A sum of squares for the cluster model in a field on a graph of six sites and six bonds

Each site has a spin ½ with Pauli matrices X, Y, Z, and a string is a product of these. Enclose the lowest eigenvalue E₀ of
  (a) H = −X₁Z₂ − Z₁X₂Z₃Z₄Z₅Z₆ − Z₂X₃ − Z₂X₄ − Z₂X₅Z₆ − Z₂Z₅X₆ − X₁ − X₂ − X₃ − X₄ − X₅ − X₆
  (b) H = −X₁Z₂ − 3Z₁X₂Z₃Z₄Z₅Z₆ − Z₂X₃ − Z₂X₄ − 3Z₂X₅Z₆ − 3Z₂Z₅X₆ − X₁ − 3X₂ − X₃ − X₄ − X₅ − X₆

Bounds are rounded outwards (lower ones down, upper ones up). Unless stated otherwise, percentages come from the rounded numbers as printed.

(a) Giving each term its own lowest eigenvalue, E₀ ≥ −12. The aim is to write the energy as a constant plus squares A†A, whose means cannot be negative. H is unchanged by the site permutations (1 3 4), (1 3) and (5 6). Average the ground state over the group that these generate, and write ≃ between operators that then have equal means. Then H ≃ −3X₁Z₂ − Z₁X₂Z₃Z₄Z₅Z₆ − 2Z₂Z₅X₆ − 3X₁ − X₂ − 2X₅. In A†A, two strings with real coefficients leave a cross term only if they commute, and a relative factor i reverses that. Take
  A₁ = 12 − 6X₁Z₂ − 2Z₁X₂Z₃Z₄Z₅Z₆ − 4X₁ − X₂ − 2Z₂ + 2iX₁Y₂ − Y₁Y₂Z₃Z₄Z₅Z₆
    A₁†A₁ = 210 − 120X₁Z₂ − 36Z₁X₂Z₃Z₄Z₅Z₆ − 72X₁ − 48X₂
  A₂ = 3 − 2Z₂X₅Z₆ − 2X₆
    A₂² = 17 − 12Z₂X₅Z₆ − 12X₆ ≃ 17 − 12Z₂Z₅X₆ − 12X₅
Let W = A₁†A₁ + 8A₂², and compare it with the energy term by term:
operator | coefficient in W | in 48H
X₁Z₂ | −120 | −144
Z₁X₂Z₃Z₄Z₅Z₆ | −36 | −48
Z₂Z₅X₆ | 8·(−12) = −96 | −96
X₁ | −72 | −144
X₂ | −48 | −48
X₅ | 8·(−12) = −96 | −96
1 | 210 + 8·17 = 346 | 0
So 48H ≃ W − 346 − 24X₁Z₂ − 12Z₁X₂Z₃Z₄Z₅Z₆ − 72X₁. As ⟨W⟩ ≥ 0 and no string's mean exceeds 1 in size, E₀ ≥ (−346 − 24 − 12 − 72)/48 = −227/24 ≥ −9.4584.

For an upper bound, take these blocks side by side (unnormalized, with Z = 1 on ↑):
  |↑↑⟩ + |↑↓⟩ + |↓↑⟩ + |↓↓⟩ on sites 1 and 3, with ⟨X₁⟩ = ⟨X₃⟩ = 1, ⟨Z₁Z₃⟩ = 0
  7|↑↑⟩ + 7|↑↓⟩ + |↓↑⟩ + |↓↓⟩ on sites 2 and 4, with ⟨X₂⟩ = 7/25, ⟨Z₂⟩ = ⟨Z₂X₄⟩ = 24/25, ⟨X₄⟩ = 1, ⟨X₂Z₄⟩ = 0
  3|↑↑⟩ + 2|↑↓⟩ + 2|↓↑⟩ on sites 5 and 6, with ⟨X₅⟩ = ⟨X₆⟩ = ⟨X₅Z₆⟩ = ⟨Z₅X₆⟩ = 12/17, ⟨Z₅Z₆⟩ = 1/17
A term's mean is the product of its parts' means in the blocks. This gives ⟨H⟩ = −24/25 − 24/25 − 24/25 − (24/25)·(12/17) − (24/25)·(12/17) − 1 − 7/25 − 1 − 1 − 12/17 − 12/17 = −3794/425 ≤ −8.9270.

Hence −9.4584 ≤ E₀ ≤ −8.9270, a gap of 6.0% of the trial energy's depth below the spectrum's mean (at 0). Numerically (uncertified) E₀ ≈ −9.0641, so the lower bound has 74% of the slack. Of the unrounded lower bound's slack in the ground state, in shares rounded to add up, the squares in turn hold 22%, 15%, and the leftover terms 63%.

(b) Term by term, E₀ ≥ −20. Average as before. Then H ≃ −3X₁Z₂ − 3Z₁X₂Z₃Z₄Z₅Z₆ − 6Z₂Z₅X₆ − 3X₁ − 3X₂ − 2X₅. Take
  A₁ = 3X₃ − 8Z₂ + 3iY₂ + 2iZ₂Y₅Z₆ + 5X₅Z₆
    A₁†A₁ = 111 − 48Z₂X₃ + 30X₃X₅Z₆ − 48X₂ − 80Z₂X₅Z₆ − 20Z₂Z₅ ≃ 111 − 48X₁Z₂ + 30X₁Z₅X₆ − 48X₂ − 80Z₂Z₅X₆ − 20Z₂Z₅
  A₂ = 2 − 3X₄ − 2iZ₁X₂Z₃Y₄Z₅Z₆
    A₂†A₂ = 17 − 12X₄ − 12Z₁X₂Z₃Z₄Z₅Z₆ ≃ 17 − 12X₁ − 12Z₁X₂Z₃Z₄Z₅Z₆
  A₃ = 10 − 8X₅ + 5Z₂Z₆ − 7X₃Z₅X₆
    A₃² = 238 − 160X₅ + 100Z₂Z₆ − 140X₃Z₅X₆ − 80Z₂X₅Z₆ ≃ 238 − 160X₅ + 100Z₂Z₅ − 140X₁Z₅X₆ − 80Z₂Z₅X₆
Let W = 5A₁†A₁ + 20A₂†A₂ + A₃²:
operator | in W | in 80H
X₁Z₂ | 5·(−48) = −240 | −240
Z₁X₂Z₃Z₄Z₅Z₆ | 20·(−12) = −240 | −240
Z₂Z₅X₆ | 5·(−80) − 80 = −480 | −480
X₁ | 20·(−12) = −240 | −240
X₂ | 5·(−48) = −240 | −240
X₅ | −160 | −160
X₁Z₅X₆ | 5·30 − 140 = 10 | 0
Z₂Z₅ | 5·(−20) + 100 = 0 | 0
1 | 5·111 + 20·17 + 238 = 1133 | 0
So 80H ≃ W − 1133 − 10X₁Z₅X₆. Thus E₀ ≥ (−1133 − 10)/80 = −14.2875.

For an upper bound, start from the state with X₁Z₂ = Z₂X₃ = Z₂X₄ = Z₂Z₅X₆ = Z₂X₅Z₆ = Z₁X₂Z₃Z₄Z₅Z₆ = 1. With c = cos θ and s = sin θ, U = exp(iθG/2) has U†PU = cP + i·sPG if P anticommutes with G. Apply U in turn for
  G = Y₁X₂Z₃Z₄Z₅Z₆, c₁ = 21/29, s₁ = −20/29
  G = Y₂X₄, c₂ = 24/25, s₂ = −7/25
Only products of the fixed strings have nonzero means in the starting state, so ⟨X₁Z₂⟩ = ⟨Z₂X₃⟩ = ⟨Z₂X₄⟩ = ⟨Z₂X₅Z₆⟩ = ⟨Z₂Z₅X₆⟩ = c₂ = 24/25, ⟨Z₁X₂Z₃Z₄Z₅Z₆⟩ = c₁ = 21/29, ⟨X₁⟩ = ⟨X₃⟩ = ⟨X₄⟩ = −s₁ = 20/29, ⟨X₂⟩ = −s₂ = 7/25, ⟨X₅⟩ = ⟨X₆⟩ = 0. This gives ⟨H⟩ = −24/25 − 3·(21/29) − 24/25 − 24/25 − 3·(24/25) − 3·(24/25) − 20/29 − 3·(7/25) − 20/29 − 20/29 = −9948/725 ≤ −13.7213.

Hence −14.2875 ≤ E₀ ≤ −13.7213, a gap of 4.1% of the trial energy's depth below the spectrum's mean (at 0). Numerically E₀ ≈ −13.9851, so the lower bound has 53% of the slack. The squares hold 32%, 17%, 49%, and the leftover terms 2%.